Overlapping pair projectors on a graph of six sites and nine bonds

Each site has d states, and Pᵢⱼ projects two sites on the pair state (i,j) = Σₖ|kk⟩/√d. Enclose the lowest eigenvalue E₀ of
  (a) H = −3P₁₂ − 2P₁₃ − 3P₁₄ − 3P₂₄ − 4P₂₅ − 4P₃₅ − 2P₃₆ − 4P₄₅ − 2P₅₆, with d = 4
  (b) H = −P₁₂ − 3P₁₃ − 3P₁₄ − 2P₂₄ − 2P₂₅ − 3P₃₅ − 2P₃₆ − P₄₅ − 3P₅₆, with d = 3
  (c) H = −P₁₂ − P₁₃ − 2P₁₄ − 3P₂₄ − 3P₂₅ − 3P₃₅ − 3P₃₆ − 2P₄₅ − 2P₅₆, with d = 3

Bounds, including intermediate ones, are rounded outwards (lower ones down, upper ones up). Percentages come from the rounded numbers as printed.

(a) Giving each term its own lowest eigenvalue, E₀ ≥ −27. Two projectors that share a site obey PP′P = P/d², so their ranges overlap by 1/d. Divide each bond's coupling into weights w for its two ends. Around one site, Σ wP is then at most the top eigenvalue of the Gram matrix with diagonal w and other entries √(ww′)/d. That matrix is diagonal plus rank one, so a number λ, no less than any w, is at least that eigenvalue if Σ w/(dλ − (d − 1)w) ≤ 1. Split −H into the left sides of
  (3/2)P₁₂ + P₁₃ + (3/2)P₁₄ ≤ 2.06, as 1.5/3.74 + 1/5.24 + 1.5/3.74 ≤ 0.9930
  (3/2)P₁₂ + (3/2)P₂₄ + (3/2)P₂₅ ≤ 2.25, as 1.5/4.5 + 1.5/4.5 + 1.5/4.5 = 1
  P₁₃ + (3/2)P₃₅ + 2P₃₆ ≤ 2.41, as 1/6.64 + 1.5/5.14 + 2/3.64 ≤ 0.9919
  (3/2)P₁₄ + (3/2)P₂₄ + (3/2)P₄₅ ≤ 2.25, as 1.5/4.5 + 1.5/4.5 + 1.5/4.5 = 1
  (5/2)P₂₅ + (5/2)P₃₅ + (5/2)P₄₅ + 2P₅₆ ≤ 4.19, as 2.5/9.26 + 2.5/9.26 + 2.5/9.26 + 2/10.76 ≤ 0.9959
So E₀ ≥ −13.16.

For an upper bound, take 2a + 2b + c with a = (1,2)(3,6)(4,5), b = (1,4)(2,5)(3,6), c = (1,2)(3,5)(4,6). Two such products, drawn together, form loops, and overlap by d^(loops − pairs). Pᵢⱼ multiplies that by 1 if i and j are an odd number of steps apart on a loop, by 1/d if an even number, and by 1/d² if on different loops. So
  ⟨a|H|a⟩ = −(9 + 18/16) = −81/8
  ⟨a|b⟩ = 1/4, ⟨a|H|b⟩ = −(1/4)(16 + 3/4 + 8/16) = −69/16
  ⟨a|c⟩ = 1/4, ⟨a|H|c⟩ = −(1/4)(13 + 2/4 + 12/16) = −57/16
  ⟨b|H|b⟩ = −(9 + 18/16) = −81/8
  ⟨b|c⟩ = 1/16, ⟨b|H|c⟩ = −(1/16)(22 + 5/4) = −93/64
  ⟨c|H|c⟩ = −(7 + 20/16) = −33/4
and ⟨H⟩ = [4·(−81/8) + 8·(−69/16) + 4·(−57/16) + 4·(−81/8) + 4·(−93/64) − 33/4]/[4 + 8·(1/4) + 4·(1/4) + 4 + 4·(1/16) + 1] = −2301/196 ≤ −11.7397.

Hence −13.16 ≤ E₀ ≤ −11.7397, a gap of 14% of the trial energy's depth below the spectrum's mean (at −27/16). Numerically (uncertified) E₀ ≈ −12.3554, so the lower bound has 57% of the slack.

(b) Term by term, E₀ ≥ −20. Split −H into the left sides of
  P₁₂ + (3/2)P₁₃ + (3/2)P₁₄ ≤ 2.27, as 1/4.81 + 1.5/3.81 + 1.5/3.81 ≤ 0.9954
  (3/2)P₁₃ + P₃₅ + (3/2)P₃₆ ≤ 2.27, as 1.5/3.81 + 1/4.81 + 1.5/3.81 ≤ 0.9954
  (3/2)P₁₄ + 2P₂₄ + (1/2)P₄₅ ≤ 2.48, as 1.5/4.44 + 2/3.44 + 0.5/6.44 ≤ 0.9969
  2P₂₅ + 2P₃₅ + (1/2)P₄₅ + (5/2)P₅₆ ≤ 3.76, as 2/7.28 + 2/7.28 + 0.5/10.28 + 2.5/6.28 ≤ 0.9962
  (1/2)P₃₆ + (1/2)P₅₆ ≤ 2/3, as 0.5/1 + 0.5/1 = 1
So E₀ ≥ −1717/150 ≥ −11.4467.

For an upper bound, take 3a + 2b + c with a = (1,3)(2,4)(5,6), b = (1,4)(2,5)(3,6), c = (1,4)(2,6)(3,5). So
  ⟨a|H|a⟩ = −(8 + 12/9) = −28/3
  ⟨a|b⟩ = 1/9, ⟨a|H|b⟩ = −(1/9)(15 + 5/3) = −50/27
  ⟨a|c⟩ = 1/9, ⟨a|H|c⟩ = −(1/9)(15 + 5/3) = −50/27
  ⟨b|H|b⟩ = −(7 + 13/9) = −76/9
  ⟨b|c⟩ = 1/3, ⟨b|H|c⟩ = −(1/3)(10 + 3/3 + 7/9) = −106/27
  ⟨c|H|c⟩ = −(6 + 14/9) = −68/9
and ⟨H⟩ = [9·(−28/3) + 12·(−50/27) + 6·(−50/27) + 4·(−76/9) + 4·(−106/27) − 68/9]/[9 + 12·(1/9) + 6·(1/9) + 4 + 4·(1/3) + 1] = −1177/117 ≤ −10.0598.

Hence −11.4467 ≤ E₀ ≤ −10.0598, a gap of 18% of the trial energy's depth below the spectrum's mean (at −20/9). Numerically E₀ ≈ −10.7062, so the lower bound has 53% of the slack.

(c) Term by term, E₀ ≥ −20. Split −H into the left sides of
  P₁₂ + (3/2)P₂₄ + (3/2)P₂₅ ≤ 2.27, as 1/4.81 + 1.5/3.81 + 1.5/3.81 ≤ 0.9954
  P₁₃ + 2P₃₅ + (5/2)P₃₆ ≤ 3.26, as 1/7.78 + 2/5.78 + 2.5/4.78 ≤ 0.9976
  2P₁₄ + (3/2)P₂₄ + P₄₅ ≤ 2.62, as 2/3.86 + 1.5/4.86 + 1/5.86 ≤ 0.9975
  (3/2)P₂₅ + P₃₅ + P₄₅ + (3/2)P₅₆ ≤ 2.55, as 1.5/4.65 + 1/5.65 + 1/5.65 + 1.5/4.65 ≤ 0.9992
  (1/2)P₃₆ + (1/2)P₅₆ ≤ 2/3, as 0.5/1 + 0.5/1 = 1
So E₀ ≥ −341/30 ≥ −11.3667.

For an upper bound, take 2a + b + c with a = (1,4)(2,5)(3,6), b = (1,2)(3,6)(4,5), c = (1,5)(2,4)(3,6). So
  ⟨a|H|a⟩ = −(8 + 12/9) = −28/3
  ⟨a|b⟩ = 1/3, ⟨a|H|b⟩ = −(1/3)(11 + 3/3 + 6/9) = −38/9
  ⟨a|c⟩ = 1/3, ⟨a|H|c⟩ = −(1/3)(11 + 3/3 + 6/9) = −38/9
  ⟨b|H|b⟩ = −(6 + 14/9) = −68/9
  ⟨b|c⟩ = 1/3, ⟨b|H|c⟩ = −(1/3)(9 + 5/3 + 6/9) = −34/9
  ⟨c|H|c⟩ = −(6 + 14/9) = −68/9
and ⟨H⟩ = [4·(−28/3) + 4·(−38/9) + 4·(−38/9) − 68/9 + 2·(−34/9) − 68/9]/[4 + 4·(1/3) + 4·(1/3) + 1 + 2·(1/3) + 1] = −211/21 ≤ −10.0476.

Hence −11.3667 ≤ E₀ ≤ −10.0476, a gap of 17% of the trial energy's depth below the spectrum's mean (at −20/9). Numerically E₀ ≈ −10.6642, so the lower bound has 53% of the slack.